Choosing N-representability conditions beyond P, Q and G: 7 electrons in 6 orbitals of the isocyanato radical with its N–C–O angle at 155°

The isocyanato radical (CNO, SMILES [N]=C=O), with its N–C–O angle set to 155°. It lies in the xy plane. Bond lengths in Å: N–C 1.20; C–O 1.16. We keep 7 electrons in 6 localized ROHF/cc-pVDZ orbitals of the doublet, and freeze the other 14. Filled in the mean field: 1 = σ(N–C), 2 = sp(N), 3 = π(N–C). Half filled: 4 = pz(N) − pz(O). Empty: 5 = π*(N–C–O), 6 = σ*(N–C).

H = Σ h_pq E_pq + ½ Σ (pq|rs)(E_pq E_rs − δ_qr E_ps), where E_pq = a_p†a_q + b_p†b_q, and a and b annihilate up and down electrons. Our bounds are for this finite model, defined by these rounded integrals, with h_pq = h_qp, (pq|rs) = (qp|rs) = (rs|pq) and all others zero. Repulsion integrals under 15 were replaced by their mean field. All energies are in millihartree.
h11 = −4756, h22 = −3973, h33 = −3724, h44 = −3622, h55 = −2839, h66 = −3158, h12 = −152, h15 = −79, h16 = −456, h23 = −13, h25 = −12, h26 = −81, h35 = −448, h36 = 125, h56 = 102
(11|11) = 854, (11|22) = 500, (11|33) = 609, (11|44) = 576, (11|55) = 559, (11|66) = 749, (22|22) = 766, (22|33) = 526, (22|44) = 543, (22|55) = 421, (22|66) = 543, (33|33) = 563, (33|44) = 501, (33|55) = 491, (33|66) = 585, (44|44) = 552, (44|55) = 446, (44|66) = 557, (55|55) = 546, (55|66) = 544, (66|66) = 738
(13|13) = 85, (14|14) = 70, (15|15) = 37, (16|16) = 149, (23|23) = 54, (24|24) = 65, (25|25) = 38, (26|26) = 42, (34|34) = 23, (35|35) = 118, (36|36) = 47, (46|46) = 31, (56|56) = 40
(11|12) = −24, (11|16) = 47, (11|25) = 17, (11|26) = 59, (11|35) = 25, (11|56) = 49, (22|12) = 22, (22|15) = 26, (22|16) = 113, (22|25) = −22, (22|26) = −49, (22|35) = 148, (22|36) = −55, (33|15) = 18, (33|16) = 55, (33|26) = 24, (33|35) = 66, (44|12) = 15, (44|15) = 15, (44|16) = 84, (44|26) = 17, (44|35) = 76, (44|36) = −20, (44|56) = 22, (55|12) = −15, (55|13) = 24, (55|16) = −18, (55|25) = 21, (55|26) = 32, (55|35) = −23, (55|56) = 26, (66|13) = −23, (66|16) = 53, (66|26) = 45, (66|35) = 32, (66|56) = 18
(12|16) = 27, (12|35) = 26, (13|16) = 17, (13|23) = 31, (13|25) = 32, (13|26) = −17, (13|35) = 25, (13|56) = 45, (14|24) = 36, (14|46) = 23, (15|16) = 31, (15|23) = 15, (15|35) = 31, (15|36) = 18, (16|26) = −17, (16|35) = 97, (16|36) = −41, (23|25) = 41, (23|26) = −22, (23|36) = 15, (24|46) = 20, (25|56) = 17, (26|35) = −25, (35|36) = −32

How cheaply can we bound the energy E of the lowest doublet to within 0.3? The variational 2-RDM (two-electron reduced density matrix) lower bound, or bootstrap, is a semidefinite program. Its unknowns are the one- and two-body moments (expectation values), and it minimizes ⟨H⟩ under conditions that the true state meets. The moments that it finds, the minimizer, need not be those of any state. They can be taken real, and averaged over spin rotations and the changes of orbitals' signs that leave H unchanged. For an open shell, averaging over rotations makes the program smaller but the bound weaker. We start with the sum rules ⟨N⟩ = 7, ⟨E_pq N⟩ = 7⟨E_pq⟩ and ⟨S²⟩ = ¾, and with ⟨O†O⟩ ≥ 0 for every O that removes two electrons (the P condition), adds two (Q) or moves one (G). At each step we try further conditions, going on to larger ones, up to a limit, if none gains much. We shortlist them by their results, and from that list keep the cheapest that meets the target, or else the cheapest that gains at least nine tenths as much as the best.

For orbital 1, say, α1 = a1†a1, β1 = b1†b1, α1′ = 1 − α1, n1 = E11, m1 = 2 − n1, q1 = n1 − 1, S1 is its spin, and z1 and s1 project on zero and single occupation. A configuration lists the number of electrons in each orbital. The upper bound comes from a trial state, here the lowest doublet eigenvector, at −17044.177. Its main configurations, with their weights rounded down, are 222100 97.3%, 220120 1.1%, 121111 0.51%, 220111 0.28%, 022102 0.18%, 221110 0.09%. Numbers are computed in floating point unless they are called proved. Proved bounds are rounded outwards. Unproved energies and gains can be off by 1 in their last digit, as we round them so that they add up. Working uses the printed numbers, an expectation value given without working uses the unrounded moments, and a 0 may be a small number rounded.

Step 1. P, Q and G give −17050.343, which leaves a gap of 6.166. We show a few of the moments, rounded, in units of 10⁻⁴. We mostly pick ones that differ a lot from the trial state's, or that a test below depends on.
moment | meaning | trial state | minimizer
q4 | excess electrons in orbital 4 | 0 | 176
s4 | orbital 4 singly occupied | 10000 | 9817
z3 | π(N–C) empty | 150 | 193
S1·S4 | spin correlation of σ(N–C) and orbital 4 | −2 | 2
S3·S4 | spin correlation of π(N–C) and orbital 4 | 2 | 61
E61 | an electron from σ(N–C) to σ*(N–C) | 128 | 109
E61E53 | electrons from σ(N–C) to σ*(N–C) and from π(N–C) to π*(N–C–O) | −1331 | −1446
Against the trial state, the minimizer changes the terms of H that move no electrons by +7.65. Among the others, it saves most on moving two electrons from σ(N–C) and π(N–C) to π*(N–C–O) and σ*(N–C) (−2.38), then an electron from σ(N–C) to σ*(N–C) (−2.37), then a pair from σ(N–C) to σ*(N–C) (−1.84).

To find the numbered tests, we scan thousands of simple inequalities at the minimizer, and pick a few that it breaks, favouring short ones with a large estimated gain. For contrast, we sometimes add one that it meets.

(1) While orbital 4 holds one electron, the other orbitals have spin 0 or 1, to make ½ in all. Then S4·S = ½(S² + S4² − (S − S4)²) is ¾ or −¼. So S4·S ≤ ¾ s4.
⟨S4·S⟩ = ⟨¾ s4 + S1·S4 + S2·S4 + S3·S4 + S4·S5 + S4·S6⟩ = ¾(9817) + 2 + (−4) + 61 + (−2) + (−3) ≈ 7417
⟨¾ s4 − S4·S⟩ = ¾(9817) − 7417 ≈ −54, which is impossible. The trial state gives 7.2.

(2) The spin of orbital 4 can couple to π(N–C) only while that holds one electron, and S3·S4 is −¾ in a singlet and ¼ in a triplet. So S3·S4 ≤ ¼ s3.
⟨¼ s3 − S3·S4⟩ = ¼(115) − 61 ≈ −32, which is impossible. The trial state gives 18.1. Mixing in 32/50.1 ≈ 64% of the trial state would repair it, so alone it can close at most that much of the gap.

Erdahl's T1 condition is ⟨O†O + OO†⟩ ≥ 0 for any sum O of products of three annihilators. The three-body terms cancel. T2 is like T1, but for products of a creator followed by two annihilators. T2′ extends T2 by letting each of its two squares add its own single annihilators, on any of the same orbitals, to O. Braces limit O to some orbitals. Three sets in braces give the orbitals for each of O's three factors. Doublet or quartet limits O to that spin. We can ask that a few orbitals have a positive reduced density matrix, with only the electron numbers and spins that the other orbitals can complete. Its higher moments are new unknowns, shared with any other condition on those orbitals. The Brillouin conditions are ⟨[H, E_pq]⟩ = 0, which holds in any eigenstate.
A condition's cost is its number of Lagrange multipliers: one for an equation or inequality, and r(r + 1)/2 for each spin block with r rows, which makes 2034 for P, Q and G. Its least eigenvalue is that of its matrix at the current minimizer, in the moments' units, with a row for each distinct product of operators. Its gain is the rise in the bound when we add it and solve again. A density matrix has a row for each allowed state. Higher moments are chosen to make the least eigenvalue as large as possible, even where kept conditions share them.
To search for good orbitals for a type of condition, we estimate the gains of many choices, solve with up to three of the most promising, and list the best. Other candidates may just take the orbitals of a numbered test. In all we solve with 11 conditions, and list 8.
condition | cost | least eigenvalue | gain
(1) alone | 1 | – | 0.292
(2) alone | 1 | – | 0.077
(1) for every choice of orbitals | 6 | – | 0.362
Brillouin conditions | 15 | – | 0.000
doublet T1 on {4}{3,5}{1,2,5,6} | 120 | −74 | 0.738
quartet T2 on {1,3,5,6} | 300 | −17 | 1.366
density matrices of {1,4,6}, {1,5,6} and {3,4,5} | 312 | −5.6 | 1.372
T2′ on {5,6}†{1,2}{5,6} | 336 | −18 | 0.637
Nothing comes from the Brillouin conditions, since P, Q and G are the same in any orbitals, so that no rotation of the minimizer can lower its energy. We keep quartet T2 on {1,3,5,6}, and the gap falls to 4.800.

Step 2.
moment | meaning | trial state | minimizer
s4 | orbital 4 singly occupied | 10000 | 9873
z3 | π(N–C) empty | 150 | 182
S3·S4 | spin correlation of π(N–C) and orbital 4 | 2 | 81
E62 | an electron from sp(N) to σ*(N–C) | −59 | −97
E61E53 | electrons from σ(N–C) to σ*(N–C) and from π(N–C) to π*(N–C–O) | −1331 | −1437

(3) W = S3·S5 − 2 S3·S4 vanishes unless π(N–C) has an unpaired electron. If only orbital 5 has one too, W ≥ −¾, and if only 4 has, W ≥ −½. If both have, W is −¼ in the quartet and ¼ ± ½√7 in the doublets. So, rounding down, W ≥ −(9/8) s3.
⟨(9/8) s3 + S3·S5 − 2 S3·S4⟩ = (9/8)(105) + (−50) − 2(81) ≈ −94, which is impossible. The trial state gives 41.

We solve with 10 conditions, and list 6.
condition | cost | least eigenvalue | gain
Brillouin conditions | 15 | – | 0.023
density matrix of {3,4,5} | 104 | −7.5 | 0.295
T2′ on {1,3,5}†{3}{4} | 111 | −64 | 0.177
quartet T2 on {1,2,5,6} | 300 | −10 | 0.601
density matrices of {1,3,4}, {2,3,4} and {3,4,5} | 312 | −7.5 | 0.300
doublet T1 on {1,4}{5,6}{1,2,3,5} | 406 | −70 | 0.957
We keep doublet T1 on {1,4}{5,6}{1,2,3,5}, and the gap falls to 3.843.

Step 3.
moment | meaning | trial state | minimizer
q4 | excess electrons in orbital 4 | 0 | 76
s4 | orbital 4 singly occupied | 10000 | 9922
E21 | an electron from σ(N–C) to sp(N) | 35 | 47
E21q4 | an electron from σ(N–C) to sp(N), times excess electrons in orbital 4 | 0 | 39
E61E53 | electrons from σ(N–C) to σ*(N–C) and from π(N–C) to π*(N–C–O) | −1331 | −1421

(4) Let T = S2 + S4, the spin of sp(N) and orbital 4, and R = S − T. They must couple to spin ½, so T·S = ½(S² + T² − R²) is 0 if T² = 0, and otherwise has these ranges: T² = ¾, −¼ to ¾; T² = 2, −½ to 1. So T² − T·S ≥ 0.
⟨T·R⟩ = ⟨S1·S2 + S2·S3 + S2·S5 + S2·S6 + S1·S4 + S3·S4 + S4·S5 + S4·S6⟩ = −1 + 5 + 0 + (−9) + (−4) + 8 + (−7) + 1 = −7
With T·S = T² + T·R, ⟨T² − T·S⟩ = ⟨−T·R⟩ = 7, so it holds. The trial state gives 13.6.

(5) This tests the amplitude for moving an electron from σ(N–C) to sp(N) with the T2 operators u = b2†a2a4, v = b1†a2a4, w = b2†a1a4 and x = b1†a1a4, writing (u,v) for ⟨u†v + vu†⟩.
(u,u) = ⟨α2β2′α4 + α2′β2α4′⟩ = ⟨½ m2 − z2 + ⅔ S2·S4⟩ = ½(86) − 21 + ⅔(−10) ≈ 15.3
(v,v) = ⟨β1′α2α4 + β1α2′α4′⟩ = ⟨¼ m1 + ¼ m2 − ¼ m1m2 + ¼ m1q4 − ¼ m2q4 + ⅓ S1·S2 + ⅓ S1·S4 + ⅓ S2·S4⟩ = ¼(125) + ¼(86) − ¼(47) + ¼(33) − ¼(47) + ⅓(−1) + ⅓(−4) + ⅓(−10) = 32.5
(w,w) = ⟨α1β2′α4 + α1′β2α4′⟩ = ⟨¼ m1 + ¼ m2 − ¼ m1m2 − ¼ m1q4 + ¼ m2q4 + ⅓ S1·S2 + ⅓ S1·S4 + ⅓ S2·S4⟩ = ¼(125) + ¼(86) − ¼(47) − ¼(33) + ¼(47) + ⅓(−1) + ⅓(−4) + ⅓(−10) = 39.5
(x,x) = ⟨α1β1′α4 + α1′β1α4′⟩ = ⟨½ m1 − z1 + ⅔ S1·S4⟩ = ½(125) − 27 + ⅔(−4) ≈ 33
(u,v) = ⟨b2†b1α2′ − b2†b1α4⟩ = ⟨−⅓ E21 + ½ m2E21 − ⅓ E21q4 − ⅙ E41E24⟩ = −⅓(47) + ½(3) − ⅓(39) − ⅙(−22) = −23.5
(u,w) = ⟨−a2†a1 + a2†a1β2′ + a2†a1α4⟩ = ⟨−⅓ E21 + ½ m2E21 + ⅙ E21q4 − ⅙ E41E24⟩ = −⅓(47) + ½(3) + ⅙(39) − ⅙(−22) = −4
(u,x) = ⟨−a1†b2†b1a2⟩ = ⟨⅔ S1·S2⟩ = ⅔(−1) ≈ −0.7
(v,w) = ⟨−a2†b2†b1a1⟩ = ⟨−½ E21²⟩ = −½(34) = −17
(v,x) = ⟨−a2†a1 + a2†a1β1′ + a2†a1α4⟩ = ⟨−⅓ E21 + ½ E21m1 + ⅙ E21q4 − ⅙ E41E24⟩ = −⅓(47) + ½(4) + ⅙(39) − ⅙(−22) = −3.5
(w,x) = ⟨b2†b1α1′ − b2†b1α4⟩ = ⟨−⅓ E21 + ½ E21m1 − ⅓ E21q4 − ⅙ E41E24⟩ = −⅓(47) + ½(4) − ⅓(39) − ⅙(−22) = −23
For O = 5u + 4v + 3w + 2x, (O,O) = 25(15.3) + 16(32.5) + 9(39.5) + 4(33) + 40(−23.5) + 30(−4) + 20(−0.7) + 24(−17) + 16(−3.5) + 12(−23) = −424, which is impossible. The trial state gives 324. So alone it can close at most 424/748 ≈ 57% of the gap.

We solve with 11 conditions, and list 7.
condition | cost | least eigenvalue | gain
(5) alone | 1 | – | 0.055
T2′ on {1,2}†{4}{1,2} | 115 | −7.9 | 0.057
density matrices of all pairs | 225 | −0.73 | 0.014
quartet T2 on {1,2,5,6} | 300 | −7.0 | 0.319
density matrices of {1,2,4}, {1,2,5} and {1,2,6} | 312 | −0.90 | 0.254
T2 on {1,2,4} | 423 | −7.9 | 0.057
doublet T1 on {5,6}{1,2,6}{1,2,3,5} | 435 | −14 | 1.026
We keep doublet T1 on {5,6}{1,2,6}{1,2,3,5}, and the gap falls to 2.817.

Step 4.
moment | meaning | trial state | minimizer
m2 | holes in sp(N) | 32 | 66
q4 | excess electrons in orbital 4 | 0 | 53
s4 | orbital 4 singly occupied | 10000 | 9945
E62 | an electron from sp(N) to σ*(N–C) | −59 | −149
E61E53 | electrons from σ(N–C) to σ*(N–C) and from π(N–C) to π*(N–C–O) | −1331 | −1404
Against the trial state, the minimizer changes the terms of H that move no electrons by +4.38. Among the others, it saves most on moving two electrons from σ(N–C) and π(N–C) to π*(N–C–O) and σ*(N–C) (−1.46), then an electron from sp(N) to σ*(N–C) (−1.33), then an electron from σ(N–C) to σ*(N–C) (−1.19).

We solve with 16 conditions, and list 7.
condition | cost | least eigenvalue | gain
quartet T2 on {1,2,3} | 45 | 3.3 | 0.000
density matrices of {1,3,6}, {1,4,6} and {2,4,6} | 312 | −0.68 | 0.095
doublet T1 on {1,6}{1,2,4}{2,4,5,6} | 435 | −16 | 0.293
quartet T2 on {1,2,5,6}†{1,2,5,6}{2,3,5,6} | 820 | −7.0 | 0.465
density matrix of {1,2,3,6} | 846 | −0.26 | 0.772
T1 on {1,2,3,5,6} | 875 | −11 | 0.659
T2′ on {1,2,3,6}†{4}{1,2,3,6} | 1039 | −26 | 0.292
We keep the density matrix of {1,2,3,6}, and the gap falls to 2.045.

Step 5.
moment | meaning | trial state | minimizer
m2 | holes in sp(N) | 32 | 59
q4 | excess electrons in orbital 4 | 0 | 36
s4 | orbital 4 singly occupied | 10000 | 9961
E61 | an electron from σ(N–C) to σ*(N–C) | 128 | 125
E61E53 | electrons from σ(N–C) to σ*(N–C) and from π(N–C) to π*(N–C–O) | −1331 | −1384

Three-positivity is ⟨O†O⟩ ≥ 0 for every O with terms of degree one and three, with the three-body moments as new unknowns.
We solve with 14 conditions, and list 7.
condition | cost | least eigenvalue | gain
doublet T1 on {4}{1,3,6}{1,2,3,5,6} | 231 | −15 | 0.395
quartet T2 on {1,2,4,6} | 300 | −3.8 | 0.027
density matrices of {1,4,6}, {1,5,6}, {2,4,6} and {4,5,6} | 416 | −0.63 | 0.131
three-positivity on {1,4,6} | 1094 | −3.5 | 0.049
quartet T2 on {1,2,3,5,6} | 1275 | −5.3 | 0.421
all of T1 | 2695 | −15 | 0.775
quartet T2 on {1,2,3,5,6}†{1,3,4,5,6}{2,3,4,5,6} | 2850 | −6.0 | 0.453
We keep all of T1, and the gap falls to 1.270.

Step 6.
moment | meaning | trial state | minimizer
m2 | holes in sp(N) | 32 | 50
q4 | excess electrons in orbital 4 | 0 | 23
s4 | orbital 4 singly occupied | 10000 | 9976
E61 | an electron from σ(N–C) to σ*(N–C) | 128 | 126
E52² | a pair from sp(N) to π*(N–C–O) | −424 | −568

We solve with 13 conditions, and list 8.
condition | cost | least eigenvalue | gain
Brillouin conditions | 15 | – | 0.000
quartet T2 on {1,2,5,6} | 300 | −0.79 | 0.009
density matrix of {1,3,5,6} | 846 | −0.06 | 0.213
three-positivity on {1,2,4} | 1094 | 0.10 | 0.000
density matrices of {1,2,5,6} and {1,3,5,6} | 1692 | −0.08 | 0.409
quartet T2 on {1,2,3,5,6}†{1,3,4,5,6}{2,3,4,5,6} | 2850 | −2.7 | 0.128
quartet T2 | 4095 | −3.7 | 0.196
T2′ on {1,2,3,4,5,6}†{1,2,5}{1,2,3,4,5,6} | 17853 | −9.4 | 0.637
We keep T2′ on {1,2,3,4,5,6}†{1,2,5}{1,2,3,4,5,6}, and the gap falls to 0.633.

We stop here, as the conditions have grown too costly.

These six additions cost 22535, and fall short of the target. Leaving out each addition in turn would lose 0.000, 0.000, 0.000, 0.046, 0.153 and 0.637. For comparison, P, Q and G would leave 1.709 with all of T1 at a cost of 2695, or 0.122 with all of T2′ at a cost of 30201.

For the member of the multiplet with Sz = S, which S₊ annihilates, instead of the average over rotations, P, Q and G alone would cost 5772 and leave an energy gap of 2.513.

For the conditions that we kept, the Lagrange multipliers write H as a constant plus terms with nonnegative expectation values (a sum-of-squares certificate, too long to print). Rounding them and the trial state, checking in exact arithmetic and rounding the result outwards proves −17044.810 ≤ E ≤ −17044.176.
Evaluating the certificate in the trial state shows where the remaining gap is, rounded so as to add up: 0.033 in P, 0.096 in Q, 0.135 in G, 0.030 in the density matrix of {1,2,3,6}, 0.136 in all of T1 and 0.203 in T2′ on {1,2,3,4,5,6}†{1,2,5}{1,2,3,4,5,6}. The other conditions have under 0.001 each.